Temple's bound for Li₂H₂⁷⁺ as an uneven chain

Nuclei 1–4, of charges 3, 1, 3, 1, are fixed on the z axis at 0, 1, 2 and 3.5. An electron in ℝ³, at distances r₁, …, r₄ from them, has H = −½Δ − 3/r₁ − 1/r₂ − 3/r₃ − 1/r₄ in atomic units. We enclose its ground energy E from a trial function's mean ⟨H⟩ and variance σ².

Bounds are rounded outwards (lower ones down, upper ones up), and gaps come from the printed numbers. Each basis's ⟨H⟩ and Eckart's numerator are rounded up, and ρ and Eckart's denominator down.

The point group is C∞v, and no two sites are equivalent. The distances, which the sums use unrounded, are
site | to 1 | to 2 | to 3 | to 4 | others' charge/distance, summed | ⟨H⟩ in its 1s orbital
1 | 0 | 1 | 2 | 3.5 | 2.79 | −7.28
2 | 1 | 0 | 1 | 2.5 | 6.40 | −5.27
3 | 2 | 1 | 0 | 1.5 | 3.17 | −7.66
4 | 3.5 | 2.5 | 1.5 | 0 | 3.26 | −3.50

The ground state has no node, so the group leaves it unchanged, and all trial functions below are invariant too. If ρ is at most the next level of that symmetry, then ⟨(H−E)(H−ρ)⟩ ≥ 0, so E ≥ ⟨H⟩ − σ²/(ρ − ⟨H⟩) once ⟨H⟩ < ρ. Birman–Schwinger with N Sturmian shells on each of the 4 sites and a bounded tail certifies these floors under the first three such levels:
N | lowest | second | third | time
2 | −11.0 | −11.0 | −6.44 | 30 ms
4 | −8.54 | −8.38 | −5.23 | 20 ms
6 | −8.04 | −7.72 | −4.89 | 30 ms
8 | −7.90 | −7.51 | −4.77 | 50 ms
12 | −7.83 | −7.39 | −4.71 | 0.1 s
20 | −7.791 | −7.334 | −4.681 | 1.2 s
So take ρ = −7.34.

As a first trial function u, add up
e^(−r₁²) + 4e^(−8r₁²);
e^(−r₂²) + e^(−8r₂²);
3e^(−r₃²) + 10e^(−8r₃²).
With T = −½Δ and V = T − H, normalized u has ⟨T⟩ = 3.346, ⟨V⟩ = 10.835, ‖Tu‖² = 44.5, 2⟨Tu,Vu⟩ = 135.7 and ⟨V²⟩ = 169.3. So ⟨H⟩ is in [−7.489, −7.488] and σ² = ‖Hu‖² − ⟨H⟩² ≈ 44.5 − 135.7 + 169.3 − 56.1, from unrounded integrals, is at most 22.1, which gives E ≥ −7.489 − 22.1/0.148 ≥ −157.

Now give each site Gaussians with exponents 0.2×2.5ʲ, j = 0–31 for s, 1–10 for p, 1–6 for d and 2–4 for f, and keep their combinations of that symmetry; the interval integrals take 6.2 s. Temple uses the Ritz vector, and Lehmann's bound is Temple's maximized over the basis, which grows in j or in angular momentum, whichever gives the smaller σ². The split is the percentage of σ² within 0.04 of a site, from 0.04 to 0.4, and beyond 0.4 (uncertified).
basis | size | ⟨H⟩ | σ² ≤ | split | Temple | Lehmann | its gap/(−E)
s, j≤3 | 16 | −7.390 | 17.7 | 38/54/8 | −361.39 | −347.99 | 4378%
s, j≤6 | 28 | −7.756 | 13.9 | 86/13/1 | −41.17 | −36.04 | 364%
s, j≤10 | 44 | −7.768 | 2.92 | 95/2/3 | −14.60 | −13.92 | 79%
s, j≤15 | 64 | −7.768 | 0.423 | 69/13/18 | −8.76 | −8.71 | 12%
s, j≤20 | 84 | −7.768 | 0.170 | 22/33/45 | −8.17 | −8.11 | 4.4%
sp, j≤20 | 124 | −7.778 | 0.0505 | 62/11/27 | −7.90 | −7.89 | 1.4%
sp, j≤25 | 144 | −7.7781 | 0.0237 | 18/25/57 | −7.833 | −7.822 | 0.56%
spd, j≤25 | 168 | −7.77899 | 0.00362 | 83/7/10 | −7.7873 | −7.7868 | 0.10%
spd, j≤31 | 192 | −7.77899 | 0.000834 | 27/28/45 | −7.7809 | −7.7806 | 0.021%
spdf, j≤31 | 204 | −7.778997 | 0.000491 | 42/18/40 | −7.78012 | −7.77998 | 0.013%
In the last row Temple's bound is 0.000491/0.439 ≈ 0.0011 under ⟨H⟩, and beats the Sturmian floor −7.791.

Raising the top exponent from 1907 to 186265 divides σ² by 6.9 and lifts Temple's bound by 5.8, while the unrounded ⟨H⟩ moves by 6×10⁻⁵. A missing cusp costs variance in proportion to (charge × ψ)² at the site. The best ψ has |ψ| = 0.93 at {1}, |ψ| = 0.47 at {2}, |ψ| = 2.6 at {3} and |ψ| = 0.034 at {4}, which, counting every site, predicts shares of 11%, <1%, 88% and <1%; within 0.04 of the sites, the row s, j≤10 has 11%, <1%, 88% and <1%.

Leaving out some of the 204 functions moves the two unrounded bounds as follows:
left out | ⟨H⟩ rises by | Lehmann falls by
j>10 | 5.5×10⁻⁵ | 5.7
exponents up to 0.5 | 0.00037 | 0.0073
p | 0.0015 | 0.077
d | 0.00057 | 0.027
f | 5.3×10⁻⁶ | 0.00056
those on {1} | 0.030 | 0.0075
those on {2} | 0.0059 | 0.15
those on {3} | 0.31 | 0.22
those on {4} | 6.4×10⁻⁵ | 0.0030

The second level's floor from N = 4, −8.38, is under E itself and can't serve as ρ. With ρ = −7.72 from N = 6, Temple's last gap would be 0.0083 in place of 0.0011. Lehmann's method with two levels under ρ = −4.69 gives E ≥ −7.77914. Its floor for the second level of this symmetry, with the second Ritz value, puts that level in [−7.31532, −7.31516], which is [0.46367, 0.46398] above E. By Eckart's inequality, at most (⟨H⟩ − E)/(ρ − E) ≤ 0.00015/0.439 ≤ 0.00035 of the last Ritz vector's squared norm lies outside the true state. Altogether −7.77914 ≤ E ≤ −7.778997.